The magnetization curve of the spin-1 Heisenberg twisted AB₂ chain

Each cell n ∈ ℤ has spins aₙ, bₙ and cₙ of length 1 (ħ = 1), and

H = H₀ − h Sᶻ_total, with H₀ = Σₙ [aₙ·bₙ + cₙ·aₙ₊₁ + 0.5 (aₙ·cₙ + bₙ·aₙ₊₁)].

Bound M, the ground state's Sᶻ per cell, for h ≥ 0.

Bounds on energies, M and h are rounded outwards (lower ones down, upper ones up). Widths come from the printed bounds.

Let e(h) be the ground-state energy per cell. At h = 2, the translates of

K = 0.7 a₁·b₁ + 0.3 a₂·b₂ + c₁·a₂ + 0.5 a₁·c₁ + 0.5 b₁·a₂ − 0.9 aᶻ₁ − 1.1 aᶻ₂ − 1.7 bᶻ₁ − 0.3 bᶻ₂ − 2 cᶻ₁

add up to H. The lowest sectors of K begin at −5.347 for total Sᶻ = 0 (51 states), −5.838 for 1 (45), −5.828 for 2 (30) and −5.447 for 3 (15). So e(2) ≥ −5.838.

Below, L ≤ e comes in the same way from clusters of up to seven spins, with optimized weights. These are separate certificates, which are not printed, and L(2) = −5.789 improves on the bound from K. A matrix-product state with ⟨H₀⟩ ≤ ε and magnetization m (both rounded safely) gives e ≤ U = ε − hm, rounded up. Reversing all spins shows that M ≥ 0 for h > 0. A ground state at h is a trial state at h′, so (h′ − h)M ≤ U(h) − L(h′), and the best h′ on each side gives the last column. A cluster certificate proves M = 3 for h > 4.501.

h | ε | m | U | L | proved M
0 | −3.7587 | 1 | −3.7587 | −3.816 | within ±1.02
0.4 | −3.7587 | 1 | −4.1587 | −4.192 | 0.85 to 1.02
0.8 | −3.7587 | 1 | −4.5587 | −4.582 | 0.928 to 1.025
1.2 | −3.7587 | 1 | −4.9587 | −4.978 | 0.958 to 1.038
1.6 | −3.7587 | 1 | −5.3587 | −5.378 | 0.97 to 1.08
2 | −3.7587 | 1 | −5.7587 | −5.789 | 0.98 to 1.27
2.4 | −3.1212 | 1.2844 | −6.2037 | −6.264 | 1.03 to 1.60
2.8 | −2.3661 | 1.5749 | −6.7758 | −6.842 | 1.27 to 1.88
3.2 | −1.4832 | 1.8691 | −7.4643 | −7.525 | 1.55 to 2.11
3.6 | −0.5859 | 2.1329 | −8.2643 | −8.307 | 1.84 to 2.37
4 | 0.5528 | 2.4326 | −9.1776 | −9.209 | 2.17 to 2.66
4.4 | 1.999 | 2.7758 | −10.2145 | −10.238 | 2.51 to 2.97
4.8 | 3 | 3 | −11.4 | −11.4 | 3

The trial energy −3.7587 − h exceeds L(0) by at most 0.0573 and L(2) by at most 0.0303, so 1 − 0.0573/h ≤ M ≤ 1 + 0.0303/(2 − h) in between. For 0.5 ≤ h ≤ 1.5, this keeps M within 0.88 to 1.07, where 1 is 1/3 of saturation. The trial state at h = 0 has, averaged over n, ⟨aᶻₙ⟩ = −0.722, ⟨bᶻₙ⟩ = 0.861, ⟨cᶻₙ⟩ = 0.861, ⟨aₙ·bₙ⟩ = −1.372, ⟨cₙ·aₙ₊₁⟩ = −1.372, ⟨aₙ·cₙ⟩ = −1.015 and ⟨bₙ·aₙ₊₁⟩ = −1.015.

At h = 1.2, the rows 0.4 and 2 give (−4.192 + 4.9587)/0.8 ≤ M ≤ (−4.9587 + 5.789)/0.8. That interval depends on the cluster (a run of sites in the order a₁, b₁, c₁, a₂, …) as follows. The row a₁…b₂ beats the −5.838 of K on the same cluster, because K has simple weights in place of the optimal ones.

best of up to three clusters of each length, by the sum of both L | L(0.4) | L(2) | M(1.2) | width, as a part of saturation | time
a₁…a₂ | −4.736 | −5.895 | 0.27 to 1.18 | 30% | 0.06 s
a₁…b₂ | −4.401 | −5.836 | 0.69 to 1.10 | 14% | 0.2 s
a₁…c₂ | −4.224 | −5.832 | 0.91 to 1.10 | 6.3% | 0.4 s
first table (up to 7 spins) | −4.192 | −5.789 | 0.958 to 1.038 | 2.7% | 0.6 s

The rounded table can't prove an exactly flat plateau, but it limits how wide one can be. A state of magnetization M has ⟨H₀⟩ ≥ L + hM for every row of the first table. To be a ground state it must lie at or below every trial energy, which is possible only between the fields listed here for chosen values of M.

M | ⟨H₀⟩ ≥ | lowest h | highest h
0 | −3.816 | 0 | (−3.7587 + 3.816)/1 ≤ 0.06
1 | −3.778 | 0 | (−3.1212 + 3.778)/(1.2844 − 1) ≤ 2.31
2 | −1.107 | (−1.107 + 2.3661)/(2 − 1.5749) ≥ 2.96 | (0.5528 + 1.107)/(2.4326 − 2) ≤ 3.84